Shifting the density of four strictly correlated dipoles on 10 sites of a square lattice

A finite lattice model has four dipoles, at most one per site. The sites are A (1,0), B (0,1), C (1,1), D (2,1), E (3,1), F (2,2), G (3,2), H (1,3), J (2,3), K (3,3):

    A
  B C D E
      F G
    H J K

The dipolar pair energy 216/r³ is rounded to w = 216, 76, 27, 19, 10, 8, 7, 5 at squared distances r² = 1, 2, 4, 5, 8, 9, 10, 13. For 0 ≤ x ≤ 0.6 the mean occupations are ρ = A 0.1 + x, B 0.2, C 0.2, D 0.4, E 0.5, F 0.6 − x, G 1 − x, H 0.1 + x, J 0.4, K 0.5. A plan is a mixture of configurations (lists of occupied sites) with these means, and V(x) is the least mean repulsion of any plan.

The pair energies are
   B   C   D   E   F   G  H   J   K
A 76 216  76  19  19  10  8   7   5
B    216  27   8  19   7 19  10   5
C        216  27  76  19 27  19  10
D            216 216  76 19  27  19
E                 76 216 10  19  27
F                    216 76 216  76
G                        19  76 216
H                           216  27
J                               216

Lower bounds. For a potential u on the sites, let c be the least of repulsion minus summed u over the 210 configurations. Averaging over a plan gives V(x) ≥ c + Σ u_i ρ_i(x), a line of slope u_A + u_H − u_F − u_G. Each u below is optimal at the stated x, and a configuration that attains c is in brackets.
1. At x = 0, u = (49, 0, 145, 351, 359, 571, 680, 128, 317, 342) has c = 272 − 1397 = −1125 (ADGJ) and Σuρ = 1687 − 1074x, so V ≥ 562 − 1074x.
2. At x = 0.6, u = (49, 0, 81, 86, 28, 143, 85, 150, 214, 31) has c = 186 − 348 = −162 (ABGJ) and Σuρ = 356.4 − 29x, so V ≥ 194.4 − 29x.
3. Lines 1 and 2 cross at x ≈ 0.35, where u = (49, 0, 81, 140, 212, 245, 401, 119, 183, 217) has c = 208 − 709 = −501 (ADGH) and Σuρ = 924.7 − 478x, so V ≥ 423.7 − 478x.
4. Lines 1 and 3 cross at x ≈ 0.23, where u = (11, 0, 40, 163, 276, 389, 596, 71, 183, 265) has c = 222 − 941 = −719 (AEFK) and Σuρ = 1254.5 − 903x, so V ≥ 535.5 − 903x.
5. Lines 2 and 3 cross at x ≈ 0.51, where u = (49, 0, 81, 86, 111, 226, 251, 150, 214, 114) has c = 186 − 514 = −328 (ABGJ) and Σuρ = 655.2 − 278x, so V ≥ 327.2 − 278x.
6. Lines 1 and 4 cross at x ≈ 0.15, where u = (49, 0, 119, 300, 334, 536, 654, 119, 299, 333) has c = 272 − 1302 = −1030 (ADGJ) and Σuρ = 1589.3 − 1022x, so V ≥ 559.3 − 1022x.
7. Lines 3 and 4 cross at x ≈ 0.26, where u = (11, 0, 40, 102, 215, 281, 478, 81, 146, 218) has c = 222 − 725 = −503 (AEFK) and Σuρ = 979.5 − 667x, so V ≥ 476.5 − 667x.
8. Lines 3 and 5 cross at x ≈ 0.48, where u = (49, 0, 81, 105, 177, 245, 366, 119, 183, 182) has c = 208 − 639 = −431 (ADGH) and Σuρ = 840.7 − 443x, so V ≥ 409.7 − 443x.
9. Lines 1 and 6 cross at x ≈ 0.05, where u = (49, 0, 120, 301, 334, 524, 655, 106, 273, 320) has c = 272 − 1278 = −1006 (ADGJ) and Σuρ = 1565.5 − 1024x, so V ≥ 559.5 − 1024x.
10. Lines 3 and 7 cross at x ≈ 0.28, where u = (46, 0, 79, 137, 211, 277, 435, 116, 177, 214) has c = 208 − 734 = −526 (ADGH) and Σuρ = 971.3 − 550x, so V ≥ 445.3 − 550x.

Upper bounds. At both ends, and wherever the highest line changes, a plan attains it:
x = 0: 0.3 EFGK + 0.2 BDGJ + 0.1 ADGJ + 0.1 CEGJ + 0.1 CFGK + 0.1 DFGK + 0.1 EFGH costs 0.3·827 + 0.2·223 + 0.1·272 + 0.1·376 + 0.1·613 + 0.1·819 + 0.1·613 = 562.
Lines 1 and 9, x = 2.5/50 = 0.05: 0.3 EFGK + 0.2 BDGJ + 0.15 ADGJ + 0.1 CFGK + 0.1 EFGH + 0.05 CEFK + 0.05 CEGJ + 0.05 DGHK costs 0.3·827 + 0.2·223 + 0.15·272 + 0.1·613 + 0.1·613 + 0.05·292 + 0.05·376 + 0.05·376 = 508.3.
Lines 9 and 6, x = 0.2/2 = 0.1: 0.2 BDGJ + 0.2 EFGK + 0.1 ADGJ + 0.1 AFGK + 0.1 CEFK + 0.1 CEGJ + 0.1 DGHK + 0.1 EFGH costs 0.2·223 + 0.2·827 + 0.1·272 + 0.1·542 + 0.1·292 + 0.1·376 + 0.1·376 + 0.1·613 = 457.1.
Lines 6 and 4, x = 23.8/119 = 0.2: 0.2 AEFK + 0.2 BDGJ + 0.2 CEGJ + 0.2 DGHK + 0.1 AFGK + 0.1 EFGH costs 0.2·222 + 0.2·223 + 0.2·376 + 0.2·376 + 0.1·542 + 0.1·613 = 354.9.
Lines 4 and 7, x = 59/236 = 0.25: 0.25 DGHK + 0.2 AEFK + 0.2 CEGJ + 0.15 BDGJ + 0.1 AFGH + 0.05 AEGJ + 0.05 BEFK costs 0.25·376 + 0.2·222 + 0.2·376 + 0.15·223 + 0.1·348 + 0.05·347 + 0.05·211 = 309.75.
Lines 7 and 10, x = 31.2/117 = 4/15: 7/30 AEFK + 0.2 BDGJ + 0.2 CEGJ + 0.2 DGHK + 1/15 AFGH + 1/30 AEGH + 1/30 AGHK + 1/30 EFHK costs (7/30)·222 + 0.2·223 + 0.2·376 + 0.2·376 + (1/15)·348 + (1/30)·282 + (1/30)·285 + (1/30)·292 = 8959/30.
Lines 10 and 3, x = 21.6/72 = 0.3: 0.2 AEFK + 0.2 BDGJ + 0.2 CEGJ + 0.1 ADGH + 0.1 AGHK + 0.1 DGHK + 0.1 EFHK costs 0.2·222 + 0.2·223 + 0.2·376 + 0.1·208 + 0.1·285 + 0.1·376 + 0.1·292 = 280.3.
Lines 3 and 8, x = 14/35 = 0.4: 0.2 BDGJ + 0.1 ADGH + 0.1 ADGJ + 0.1 AEFK + 0.1 AEHK + 0.1 AGHK + 0.1 CEGJ + 0.1 CEHK + 0.1 EFHK costs 0.2·223 + 0.1·208 + 0.1·272 + 0.1·222 + 0.1·96 + 0.1·285 + 0.1·376 + 0.1·128 + 0.1·292 = 232.5.
Lines 8 and 5, x = 82.5/165 = 0.5: 0.3 AEHK + 0.2 ADGJ + 0.2 BDGJ + 0.2 CEHK + 0.1 AFGH costs 0.3·96 + 0.2·272 + 0.2·223 + 0.2·128 + 0.1·348 = 188.2.
Lines 5 and 2, x = 132.8/249 = 8/15: 4/15 AEHK + 0.2 CEHK + 1/6 ADGJ + 1/6 BDGJ + 1/15 ADGH + 1/30 ABGJ + 1/30 AEFH + 1/30 AFHK + 1/30 AGHJ costs (4/15)·96 + 0.2·128 + (1/6)·272 + (1/6)·223 + (1/15)·208 + (1/30)·186 + (1/30)·208 + (1/30)·211 + (1/30)·336 = 2684/15.
x = 0.6: 0.2 AEHK + 0.2 CEHK + 0.1 ABGJ + 0.1 ADGH + 0.1 ADGJ + 0.1 ADHK + 0.1 AEHJ + 0.1 BDGJ costs 0.2·96 + 0.2·128 + 0.1·186 + 0.1·208 + 0.1·272 + 0.1·154 + 0.1·279 + 0.1·223 = 177.
Mixing neighbouring plans attains it in between, so V is exact throughout. Its greatest sag below its end-to-end chord is 92.26, and relative to that the largest gap was 77% with 2 lines, 14% with 3, 6.1% with 4, 5.8% with 5, 3.3% with 6, 3.1% with 7 and 1.6% with 8 or 9.

At a kink two potentials are optimal, so their difference stops a combination of counts n from fluctuating:
x | slope | in every optimal plan
0.05 | −1074 → −1024 | 25n(AB) + 3n(HK) − 19n(J) − 22n(F) − 25n(D) = −19
0.1 | −1024 → −1022 | 27n(J) + 14n(HK) + 13n(F) + n(ABE) = 28, and also n(CDFG) = 2
0.2 | −1022 → −903 | 58n(B) + 20n(A) + 10n(H) − 10n(K) − 21n(C) − 58n(J) − 79n(D) − 89n(F) = −79, and also n(AHJ) = 1
0.25 | −903 → −667 | 10n(H) − 37n(J) − 47n(K) − 61n(DE) − 108n(F) − 118n(G) = −216, and also n(DEFG) = 2
4/15 | −667 → −550 | 43n(C) + 39n(ADH) + 35n(J) + 4n(B) − 39n(G) = 39
0.3 | −550 → −478 | 3n(J) − n(C) − 2n(E) − 3n(B) − 35n(F) − 37n(G) = −37, and also n(FG) = 1
0.4 | −478 → −443 | n(DEGK) = 2
0.5 | −443 → −278 | 31n(HJ) − 19n(DF) − 66n(E) − 68n(K) − 115n(G) = −103, and also n(EG) = 1
8/15 | −278 → −29 | 2n(G) + n(EFK) = 2
For any bias b between −278 and −29, V(x) − bx is least at x = 8/15.